From density inequalities to an energy bound: Xe²⁹⁺

Xe²⁹⁺ (manganese-like xenon) has 25 electrons and a fixed nucleus, with H = Σᵢ(−½∇ᵢ² − 54/rᵢ) + W (continuum, nonrelativistic, atomic units), where W sums 1/rᵢⱼ over 300 pairs. A state with density ρ has kinetic energy T ≥ K∫ρ^(5/3) with K = 2.235 (Lieb–Thirring, with Frank, Hundertmark, Jex and Nam's constant), and ⟨W⟩ ≥ D(ρ) − C∫ρ^(4/3) with C = 1.68 (Lieb–Oxford), where D is the Hartree energy. Use them to bound Xe²⁹⁺'s lowest energy E.

Bounds are rounded outwards (lower ones down, upper ones up). Gaps and percentages come from the printed numbers.

The Hartree–Fock determinant [Ar] 3d⁷ ⁴F gives E ≤ −6732. It has T = 6733 against K∫ρ^(5/3) = 4923, and a repulsion 141 below its Hartree energy against the allowance C∫ρ^(4/3) = 302 (ρ spherically averaged). So Lieb–Thirring gives away 1810, or 27% of T, and Lieb–Oxford 161.

Without W, Lieb–Thirring gives E ≥ −1.471 × 54² × 25^(1/3) ≥ −12543, where the exact shells give −54²(2/2 + 8/8 + 15/18) ≥ −8262. To keep W, use D(ρ) ≥ ∫Vρ − D(σ), which drops D(ρ − σ) ≥ 0. Here σ is a sum of Gaussians of charges q and radii a, with the potential V = Σq erf(r/a)/r. Then E ≥ 25μ − D(σ) + ∫min[Kρ^(5/3) − Cρ^(4/3) − (54/r − V + μ)ρ], minimized over ρ at each point. With (q, a) = (0.29, 0.0044), (1.8, 0.021), (6.7, 0.066), (16.2, 0.18) and μ = −67, E ≥ −10732. That is still 2470 below the bare shells.

Instead, apply Lieb–Thirring only to a share ε of T, just to tame the concave term, and keep the rest exact. As f(ρ) = εKρ^(5/3) − Cρ^(4/3) ≥ −C²ρ/(4εK), that costs about εT + 25C²/(4εK) = 6733ε + 7.89/ε, which suggests ε ≈ 0.034. The full bound is best at ε = 0.033, which leaves 25 electrons in h = −0.4835∇² − 54/r + V − C²/(0.132K), a shift of about 9.57. Then (q, a) = (1.4, 0.017), (6.3, 0.071), (17.3, 0.23) gives D(σ) ≤ 1553.88 (the unrounded sum of self-energies near 46.0, 223, 519 and cross terms near 136, 118, 511) and, per electron, the lower bounds 1s² −1282.80, 2s² −234.51, 2p⁶ −223.13, 3s² −82.98, 3p⁶ −78.44, 3d⁷ −70.42, so E ≥ −5502.94 − 1553.88 ≥ −7057.

A better line under f is a tangent to its convex envelope g, taken at the local value of σ: f(ρ) ≥ g(σ) + g′(σ)(ρ − σ). For ε = 0.045, g = f above ρ = (C/(2εK))³ = 583, where the determinant has about 7.2 electrons. Now h = −0.4775∇² − 54/r + V + g′(σ), with (q, a) = (0.2, 0.0087), (1.3, 0.02), (6.3, 0.073), (17.1, 0.23). The tables give its terms at a few radii (adding V's parts as rounded), and then its filled levels beside the unscreened ones.

r | σ | V | g′(σ)
0.02 | 14000 | 10 + 55 + 95 + 84 = 244 | 43.4
0.05 | 2120 | 4 + 26 + 84 + 83 = 197 | −1.11
0.1 | 654 | 2 + 13 + 60 + 79 = 154 | −6.81
0.2 | 120 | 1 + 7 + 31 + 67 = 106 | −7.02
0.5 | 2.24 | 0.4 + 2.6 + 12.6 + 34.1 = 49.7 | −7.02

subshell | electrons | −54²/(1.91n²) | determinant's orbital energy | level ≥
1s | 2 | −1527 | −1267 | −1248.34
2s | 2 | −382 | −231 | −231.50
2p | 6 | −382 | −220 | −222.03
3s | 2 | −170 | −77.3 | −80.98
3p | 6 | −170 | −72.5 | −76.85
3d | 7 | −170 | −64.6 | −69.24

With D(σ) ≤ 1543.71 (the unrounded sum of self-energies near 1.83, 33.7, 217, 507 and cross terms near 13.5, 19.3, 16.8, 122, 109, 504) and ∫[σg′(σ) − g(σ)] ≤ 69.40, E ≥ −5399.60 − 1543.71 − 69.40 ≥ −7013. Other shares, with σ refitted, give:

ε | constant shift: E ≥ | tangent: E ≥ | gain
0.01 | −7449 | −7449 | none
0.02 | −7122 | −7116 | 6
0.09 | −7333 | −7072 | 261
0.2 | −8281 | −7294 | 987

Evaluating each step in the determinant splits the gap (uncertified):

step | constant, ε = 0.033 | tangent, ε = 0.045
Lieb–Oxford | 161.0 | 161.0
Lieb–Thirring on εT | 59.7 | 81.5
replacing f by a line | 99.4 | 34.6
D(ρ − σ) | 0.5 | 0.3
the rest (orbital relaxation, mesh and rounding) | 4.4 | 3.6

The pointwise, constant and tangent bounds miss the determinant by 59%, 4.8% and 4.2% of its energy. In the last, Lieb–Oxford causes 57% of the gap. The bound −7013 closes 82% of the bare shells' gap. Onsager's smearing, which needs no share of T, gives the best bound, E ≥ −6861. The pointwise, constant and tangent bounds took 0.5, 0.7 and 4 seconds, but the constant one started from the σ of Onsager's bound, which took 2.